Error bounds on the electric field gradient at N in NLi₃

NLi₃ is trigonal planar, in the yz plane with one bond along z. It has N–Li = 1.72 Å. Ĥ is the Coulomb Hamiltonian of 8 electrons (8 more are frozen) in 8 orbitals: 3a₁′² 2e′⁴ 1a₂″² of Hartree–Fock (RHF) in cc-pVDZ, and the span of their 4 most occupied MP2 natural virtuals. Its rounded integrals define a finite-basis problem, not the continuum one. Energies are in mEh, with totals counted from E(RHF) = −76.737 Eh. The Fock levels are 3a₁′ −780 (76% on N), 2e′ −231 (76% on N), 1a₂″ −177 (63% on N), 2a₂″ 379 (59% on Li), 3e′ 478 (73% on Li) and 4a₁′ 670. Percentages are uncertified weights of orbitals on sets of like atoms and, below, of vectors in excitations i → a of the RHF determinant (only the largest are listed).

ψ is the lowest of 492 ¹A₁ states (in C₂v), and A is the electric field gradient at N, Σq(3x² − r²)/r⁵ over all other charges q, about that nucleus (in a.u.). Operators are projected on these states. Enclose ⟨A⟩ in ψ from the means E, a and standard deviations σ, Δ of Ĥ, A in trial states φ: configuration interaction truncated by excitation rank. A sharp floor under the second level may be used. Bounds are rounded outwards. Widths are taken from the printed bounds; other table entries, intermediate steps and diagnostics use unrounded values.

As an exception, ratios quoted in the text come from the printed numbers. Bounds on sin θ are rounded up, and the worst-case cos θ down.

The one-electron matrix of A has the rounded eigenvalues −3.11, −0.03, −0.002, 0.03 (×3), 1.76 (×2), and the nuclei and frozen electrons add −0.09. Filling the unrounded ones from either end with 4 pairs gives A₋ = −6.4 ≤ A ≤ A₊ = 7.1. Shell by shell, RHF gives −0.086 (nuclei and frozen electrons) + 2×0.013 (3a₁′) + 4×0.684 (2e′) − 2×1.029 (1a₂″) ≈ 0.62. The determinant's Δ² = 2×1.44² (1a₂″ → 2a₂″) + 4×0.842² (2e′ → 3e′) ≈ 2.6², and its σ² = 486² is 29% 2e′ 1a₂″ → 2a₂″ 3e′, 26% 2e′² → 3e′² and 21% 3a₁′ 2e′ → 3e′ 4a₁′. The second ¹A₁ level (74% 1a₂″ → 2a₂″), rounded down, is β = 184. A verified Cholesky factorization of Ĥ − β plus a rank-one term proves that only ψ lies below it (this step needs the whole matrix, and is not timed below).

Write ψ = φ cos θ + χ sin θ, with χ ⊥ φ. Any admixture of levels above β adds to the spread of φ's energy, so (Temple, Eckart) tan θ ≤ σ/(β − E), which for CISD is 198.4/(184 + 126.8): at worst, sin θ = 0.538 and cos θ = 0.8429. If B ⪰ 0 has mean b in φ, Cauchy–Schwarz gives ⟨B⟩ ≥ ⟨ψ|B|φ⟩²/b ≥ (b cos θ − Δ sin θ)²/b for a positive bracket (Weinhold). Here a = 0.44 and Δ = 2.623. For B = A + 6.4 the bracket is 6.84×0.8429 − 2.623×0.538 = 4.35, so ⟨A⟩ ≥ −6.4 + 4.35²/6.84 ≈ −3.7. For B = 7.1 − A the bracket is 6.66×0.8429 − 2.623×0.538 = 4.20, so ⟨A⟩ ≤ 7.1 − 4.20²/6.66 ≈ 4.5.

The same steps for each trial state, with the milliseconds taken to find it, give:
φ | dimension | ms | E | σ | a | Δ | sin θ ≤ | lower | upper
RHF | 1 | <0.1 | 0.0 | 486 | 0.62 | 2.65 | 0.936 | A₋ | A₊
CISD | 51 | 0.3 | −126.8 | 198 | 0.44 | 2.62 | 0.538 | −3.7 | 4.5
CISDT | 159 | 1 | −127.3 | 193 | 0.43 | 2.63 | 0.528 | −3.6 | 4.4
CISDTQ | 333 | 6 | −140.6 | 57.6 | 0.40 | 2.62 | 0.175 | −0.7 | 1.5
CISDTQ5 | 441 | 10 | −140.8 | 49.7 | 0.40 | 2.62 | 0.152 | −0.6 | 1.4
CISDTQ56 | 485 | 14 | −141.5 | 10.7 | 0.40 | 2.63 | 0.0328 | 0.22 | 0.58

The RHF value, 0.617, is first excluded by CISDTQ56, and that proves that correlation in this space lowers ⟨A⟩ by 0.03 to 0.40 a.u. ⟨A⟩ is positive, as CISDTQ56 is the first to prove. The width at CISDTQ56 is 167% of 0.215, the distance from RHF's 0.617 to the uncertified true 0.402.

Diagonalization (uncertified) gives E₀ = −141.51 and ⟨A⟩ = 0.402, and locates the slack. For some of the trial states, the table compares the bound on sin θ that an exact E₀ would allow with the true value, and then shows what the error χ is made of and how much it changes ⟨A⟩:
φ | E − E₀ | Eckart's √((E − E₀)/(β − E₀)) | true sin θ | χ | unsigned cosine of χ and (A − a)φ | linear term, sin 2θ ⟨χ, Aφ⟩ | ⟨A⟩ − a
CISD | 15 | 0.22 | 0.084 | 79% quadruples | 0.086 | −0.038 | −0.039
CISDT | 14 | 0.21 | 0.082 | 83% quadruples | 0.067 | −0.029 | −0.031
CISDTQ | 0.87 | 0.052 | 0.016 | 72% 6-fold excitations | 0.024 | −0.0021 | −0.0021
CISDTQ5 | 0.68 | 0.046 | 0.015 | 90% 6-fold excitations | 0.022 | −0.0017 | −0.0018
CISDTQ56 | 0.024 | 0.0086 | 0.0023 | 75% 7-fold excitations | 0.0070 | −8.5×10⁻⁵ | −8.7×10⁻⁵

At CISDT, the bound on sin θ is 6.4 times the truth: it allows for an error only 326 above E₀, while the root-mean-square excitation is 2360. For CISDT, (A − a)φ is 95% singles and χ mainly quadruples, and taking the two as parallel overstates the linear term 15-fold.

With CISDTQ56's sin θ ≤ 0.0328, other observables are bounded too:
observable | range | RHF | a | Δ | lower | upper
spatial extent, Σr² over the 8 active electrons, about the centre of nuclear charge (in a₀²) | [15, 135] | 46.5 | 47.7 | 14.3 | 46.7 | 48.8
occupation of 2a₂″, the number of electrons in that orbital | [0, 2] | 0 | 0.068 | 0.310 | 0.049 | 0.091

Varying N–Li, with new orbitals, CISDTQ56 gives:
N–Li | β − E | σ | sin θ ≤ | range | a | Δ | lower | upper
1.50 Å | 390 | 9.28 | 0.0238 | [−6.9, 7.5] | 0.45 | 2.81 | 0.30 | 0.59
1.72 Å | 325 | 10.7 | 0.0328 | [−6.4, 7.1] | 0.40 | 2.63 | 0.22 | 0.58
2.00 Å | 256 | 14.3 | 0.0559 | [−5.9, 6.6] | 0.31 | 2.41 | 0.02 | 0.60
2.30 Å | 203 | 20.4 | 0.0999 | [−5.5, 6] | 0.15 | 2.21 | −0.34 | 0.64